Second-order bounds on the quadrupole moment Θ_zz of OCl

OCl has a bond of 1.58 Å, with z pointing from O to Cl. Ĥ is the Coulomb Hamiltonian of 9 electrons (16 more are frozen) in 8 orbitals: 2π⁴ 7σ² 3π³ of Hartree–Fock (ROHF) in cc-pVTZ, and the 3 virtual combinations with the largest summed exchange integrals with them. Its rounded integrals define a finite-basis problem, not the continuum one. Energies are in Eh, with totals counted from E(ROHF) = −534.296 Eh. The spin-averaged Fock levels are 2π −0.653/−0.557, 7σ −0.645 (57% on O), 3π −0.448/−0.256, 8σ 1.346 and 1δ 4.435/4.441. Percentages are uncertified weights of orbitals on atoms and, below, of vectors in excitations i → a of the ROHF determinant (only the largest are listed).

ψ is the lowest of 588 ²B₂ states (in C₂v), and A is the quadrupole moment Θ_zz, ½Σq(3z² − r²) over all charges q, about the centre of nuclear charge (in ea₀²). Operators are projected on these states. Enclose ⟨A⟩ in ψ with a width quadratic in the error of the trial states φ: configuration interaction truncated by excitation rank. A sharp floor under the second level may be used. Bounds are rounded outwards. Widths are taken from the printed bounds; other table entries, intermediate steps and diagnostics use unrounded values.

As exceptions, shares of the width and ratios quoted in the text come from the printed numbers. The bound s on the sine of φ's angle to ψ is rounded up.

The one-electron matrix of A has the rounded eigenvalues −5.49, −3.91 (×2), −3.69, −3.66, −2.68, −0.17, −0.07, and the nuclei and frozen electrons add 21.18. Filling the unrounded ones from either end with 5 up spins and 4 down spins gives A₋ = −16.6 ≤ A ≤ A₊ = 4.4. The second ²B₂ level (97% 2π → 3π), rounded down, is β = 0.266. A verified Cholesky factorization of Ĥ − β plus a rank-one term proves that only ψ lies below it (this step needs the whole matrix, and is not timed below). Let E and a be the means in φ, r = (Ĥ − E)φ, σ = ‖r‖ and f = (A − a)φ. By Temple and Eckart, the sine of φ's angle to ψ is at most s = σ/√(σ² + (β − E)²).

For x ⊥ φ, subtracting [Ĥ, |x⟩⟨φ| − |φ⟩⟨x|] from A leaves ⟨A⟩ unchanged since ψ is an eigenstate (the hypervirial theorem). In φ, the mean becomes a′ = a − 2⟨r, x⟩ and the spread ρ = ‖f − Kx‖, where K is Ĥ − E projected off φ. Splitting ψ along and across φ then puts ⟨A⟩ between a′ ∓ 2sρ + s²(A∓ − a′ ∓ 2σ‖x‖), and solving Kx ≈ f removes the term linear in s.

CISDT has E = −0.0233 and σ = 0.02155, so s = 0.02155/√(0.02155² + 0.2893²) ≈ 0.0743. It has a = 0.367, ‖f‖ = 1.903 and ⟨r, f⟩ = −9.36×10⁻⁷. On f, K has mean 1.6051 and root mean square 1.7061, so the best multiple is x = (1.6051/1.7061²) f = 0.551 f, with ρ = 1.903×√(1 − (1.6051/1.7061)²) ≈ 0.645. With x minimizing ρ among m vectors f, Kf, …:
m | ms | ρ | ‖x‖ | a′ | 2sρ | lower | upper
0 | – | 1.90 | 0 | 0.367 | 0.283 | −0.01 | 0.68
1 | 1 | 0.645 | 1.05 | 0.367 | 0.0958 | 0.17 | 0.49
2 | 2 | 0.516 | 1.16 | 0.367 | 0.0767 | 0.19 | 0.47
4 | 5 | 0.439 | 1.31 | 0.367 | 0.0652 | 0.20 | 0.46
8 | 8 | 0.0692 | 2.39 | 0.367 | 0.0103 | 0.26 | 0.41
16 | 11 | 0.00138 | 2.42 | 0.367 | 0.000205 | 0.27 | 0.40
32 | 16 | 2.76×10⁻⁷ | 2.42 | 0.367 | 4.10×10⁻⁸ | 0.27 | 0.39

At m = 16 the bounds are 0.367 − 0.000205 − 0.00552×(16.97 + 0.10) and 0.367 + 0.000205 + 0.00552×(4.03 + 0.10). The two terms in ρ are then 0.32% of the width, against 82% at m = 0. The last x is 84% 2π → 3π and 14% 7σ → 8σ, and its largest contributions to a′ − a are −6.1×10⁻⁵ (2π³ 7σ → 3π 8σ 1δ²), −5.6×10⁻⁵ (2π² 7σ → 8σ 1δ²) and −1.5×10⁻⁵ (2π 7σ² 3π → 8σ² 1δ²).

Diagonalization gives 0.36710, from which these errors are counted. Each row uses the first m within 15% of its best width, and the last column divides its width by 0.0682, the distance from ROHF's 0.4353 to the uncertified true 0.3671 (A₋ or A₊ marks a bound no better than that):
φ | dimension | σ | s | error of a | of the last a′ | width at m = 0 | m used | lower | upper | relative width
ROHF | 1 | 0.348 | 0.795 | 0.068 | −0.0071 | 18 | 1 | −12 | A₊ | 240
CIS | 6 | 0.346 | 0.793 | 0.069 | −0.0070 | 18 | 1 | −12 | A₊ | 240
CISD | 78 | 0.0352 | 0.121 | −0.0028 | 3.0×10⁻⁵ | 1.3 | 8 | 0.09 | 0.45 | 5.3
CISDT | 246 | 0.0216 | 0.0743 | 0.00019 | −1.2×10⁻⁸ | 0.69 | 16 | 0.27 | 0.40 | 1.9
CISDTQ | 460 | 0.00166 | 0.00574 | −6.2×10⁻⁶ | 3.1×10⁻⁸ | 0.046 | 16 | 0.36652 | 0.36725 | 0.011

From CIS to CISDTQ, s falls 140-fold, the plain width 390-fold and the corrected one 22000-fold. The ROHF value, 0.435278, is first excluded by CISDT, and CISDTQ proves that correlation in this space lowers ⟨A⟩ by 0.06802 to 0.06876 ea₀². ⟨A⟩ is positive, as CISD is the first to prove. Of the uncertified shift, −0.0682, changes of occupation (chiefly 2π −0.006, 7σ −0.007, 3π +0.003, 8σ +0.008 and 1δ +0.002) supply −0.0120. The other −0.0562 is off-diagonal, A_pq times the density matrix, with its largest term from 2π–3π (2×0.682×(−0.0426) ≈ −0.058).

Changing O–Cl from 1.58 Å, with new orbitals, CISDTQ gives:
O–Cl | ROHF | range | s | m | ρ | a′ | lower | upper
1.80 Å | 1.001 | [−20.9, 5.4] | 0.0078 | 16 | 0.0040 | 0.9248 | 0.9234 | 0.9252
2.10 Å | 1.689 | [−28, 6.8] | 0.0099 | 16 | 0.013 | 1.5441 | 1.5409 | 1.5449
2.50 Å | 2.412 | [−39.3, 8.8] | 0.0091 | 32 | 0.00047 | 2.0265 | 2.0231 | 2.0271

So ⟨A⟩ rises at each step from 1.58 Å to 2.50 Å.